Bounds on BHe₂⁷⁺ (line, R = 0.5 bohr) carried over from other molecules

Two electrons move in the continuum around fixed nuclei: B, He(1) and He(2) lie on a line in that order, with spacing R, where R = 0.5. In atomic units Ĥ = h₁ + h₂ + 1/r₁₂, with h = −∇²/2 − 5/r_B − 2/r_He(1) − 2/r_He(2). Energies omit the nuclear repulsion, 4/0.5 + 10/0.5 + 10/1 = 38. The point group is C∞v, of whose rotations about the z axis only multiples of 45° are used to sort the states. How well do certified results for other charges and sizes bound the energy E of its lowest singlet and triplet, with no new integral?

Bounds are rounded outwards (lower ones down, upper ones up), with L/κ and its weighted sum rounded down and the cost of missing charge up. Percentages come from the printed numbers.

Let another molecule have the certified lower bound L, and fit on some of these centres when enlarged κ times. Scaling gives κT − ΣZ/r + 1/r₁₂ ≥ L/κ with its charges Z, where T is the kinetic energy. From a library of solved molecules of comparable charge and size, a linear program picks some, with weights w that use no more repulsion than Ĥ has (Σw ≤ 1), and leave a share t = 1 − Σwκ ≥ 0 of T. If charges totalling z are missing once w is rounded down, they and tT are bounded like a hydrogenic atom, which costs z²/t for singlets and 5z²/(8t) for triplets. Then E is at least Σ wL/κ less that cost. Each row names a molecule, its charges and the centres that it is put on, and κ is the first two centres' distance here over that in the molecule (rounded up if irrational).

singlets of diatomics | L | κ | Z at B | Z at He(1) | Z at He(2) | L/κ | w
LiHe³⁺ (3, 2) on B, He(1) | −11.675 | 0.5/1 = 0.5 | 3 | 2 | 0 | −23.350 | 0.063
Li₂⁴⁺ (3, 3) on B, He(1) | −16.541 | 0.5/0.8 = 0.625 | 3 | 3 | 0 | −26.466 | 0.149
BeLi⁵⁺ (4, 3) on B, He(2) | −18.705 | 1/1.25 = 0.8 | 4 | 0 | 3 | −23.382 | 0.461
N₂¹²⁺ (7, 7) on B, He(2) | −65.942 | 1/0.8 = 1.25 | 7 | 0 | 7 | −52.754 | 0.087
OC¹²⁺ (8, 6) on B, He(1) | −103.824 | 0.5/0.3 = 5/3 | 8 | 6 | 0 | −62.295 | 0.237
weighted sum |  | 0.997175 | 4.985 | 1.995 | 1.992 | −35.5471 | 0.997

With z = 0.015 + 0.005 + 0.008 and t = 0.002825, E ≥ −35.5471 − 0.2776 = −35.8247.

singlets of up to three centres | L | κ | Z at B | Z at He(1) | Z at He(2) | L/κ | w
BLiH⁷⁺ (5, 1, 3) on B, He(1), He(2) | −32.404 | 0.5/0.5 = 1 | 5 | 1 | 3 | −32.404 | 0.5
BLiH⁷⁺ (5, 3, 1) on B, He(1), He(2) | −37.223 | 0.5/0.5 = 1 | 5 | 3 | 1 | −37.223 | 0.5
weighted sum |  | 1 | 5 | 2 | 2 | −34.8135 | 1

No charge is missing, so E ≥ −34.8135. From above, the library's best singlet trial function for this shape, that of BeHeH⁵⁺ (4, 2, 1) on B, He(1), He(2), with κ = 5/6, has T ≤ 13.941, 1/r₁₂ ≤ 2.179 and Σ1/r ≥ 7.152 at B, 4.040 at He(1) and 1.937 at He(2), so E ≤ 13.941/(5/6)² + (2.179 − 5·7.152 − 2·4.040 − 2·1.937)/(5/6) ≤ −34.566.

triplets of diatomics | L | κ | Z at B | Z at He(1) | Z at He(2) | L/κ | w
Li₂⁴⁺ (3, 3) on B, He(1) | −14.232 | 0.5/0.8 = 0.625 | 3 | 3 | 0 | −22.772 | 0.193
BeLi⁵⁺ (4, 3) on B, He(2) | −17.246 | 1/1.25 = 0.8 | 4 | 0 | 3 | −21.558 | 0.468
BLi⁶⁺ (5, 3) on B, He(2) | −21.731 | 1/1.5 = 2/3 | 5 | 0 | 3 | −32.597 | 0.029
N₂¹²⁺ (7, 7) on B, He(2) | −65.329 | 1/0.8 = 1.25 | 7 | 0 | 7 | −52.264 | 0.072
OC¹²⁺ (8, 6) on B, He(1) | −83.909 | 0.5/0.3 = 5/3 | 8 | 6 | 0 | −50.346 | 0.236
weighted sum |  | 119723/120000 | 4.988 | 1.995 | 1.995 | −31.0742 | 0.998

With z = 0.012 + 0.005 + 0.005 and t = 277/120000, E ≥ −31.0742 − 0.1311 = −31.2053.

triplets of up to three centres | L | κ | Z at B | Z at He(1) | Z at He(2) | L/κ | w
BeHe₂⁶⁺ (4, 2, 2) on B, He(1), He(2) | −21.167 | 0.5/0.6 = 5/6 | 4 | 2 | 2 | −25.401 | 0.732
B₃¹³⁺ (5, 5, 5) on B, He(1), He(2) | −65.605 | 0.5/0.4 = 1.25 | 5 | 5 | 5 | −52.484 | 0.011
CHeH⁷⁺ (6, 1, 2) on B, He(1), He(2) | −31.037 | 0.5/0.5 = 1 | 6 | 1 | 2 | −31.037 | 0.136
NeBe¹²⁺ (10, 4) on B, He(2) | −82.506 | 1/0.5 = 2 | 10 | 0 | 4 | −41.253 | 0.051
NeB¹³⁺ (10, 5) on B, He(1) | −102.362 | 0.5/0.25 = 2 | 10 | 5 | 0 | −51.181 | 0.068
weighted sum |  | 0.99775 | 4.989 | 1.995 | 1.995 | −28.9761 | 0.998

With z = 0.011 + 0.005 + 0.005 and t = 0.00225, E ≥ −28.9761 − 0.1225 = −29.0986. From above, the library's best triplet trial function for this shape, that of BeHe₂⁶⁺ (4, 2, 2) on B, He(1), He(2), with κ = 5/6, has T ≤ 13.649, 1/r₁₂ ≤ 1.098 and Σ1/r ≥ 5.326 at B, 4.159 at He(1) and 3.144 at He(2), so E ≤ 13.649/(5/6)² + (1.098 − 5·5.326 − 2·4.159 − 2·3.144)/(5/6) ≤ −28.511.

Solving this system directly shows the losses. In brackets is each bound's distance from the direct upper bound, relative to the ionization energy (the ion's ground energy, from a separate trial function, less this level's upper bound: −18.781 + 34.656 = 15.875 for ¹Σ⁺, −18.781 + 28.620 = 9.839 for ³Σ⁺):

spin | direct enclosure | direct, without electron repulsion | carried lower bounds | carried upper bound
singlet | [−34.6566215, −34.6565881] | −37.566 (18%) | −35.8247 (7.4%), −34.8135 (0.99%) | −34.566 (0.57%)
triplet | [−28.620950, −28.620764] | −29.973 (14%) | −31.2053 (26%), −29.0986 (4.9%) | −28.511 (1.1%)

The carried bounds alone put the triplet at least 5.4674 above the singlet.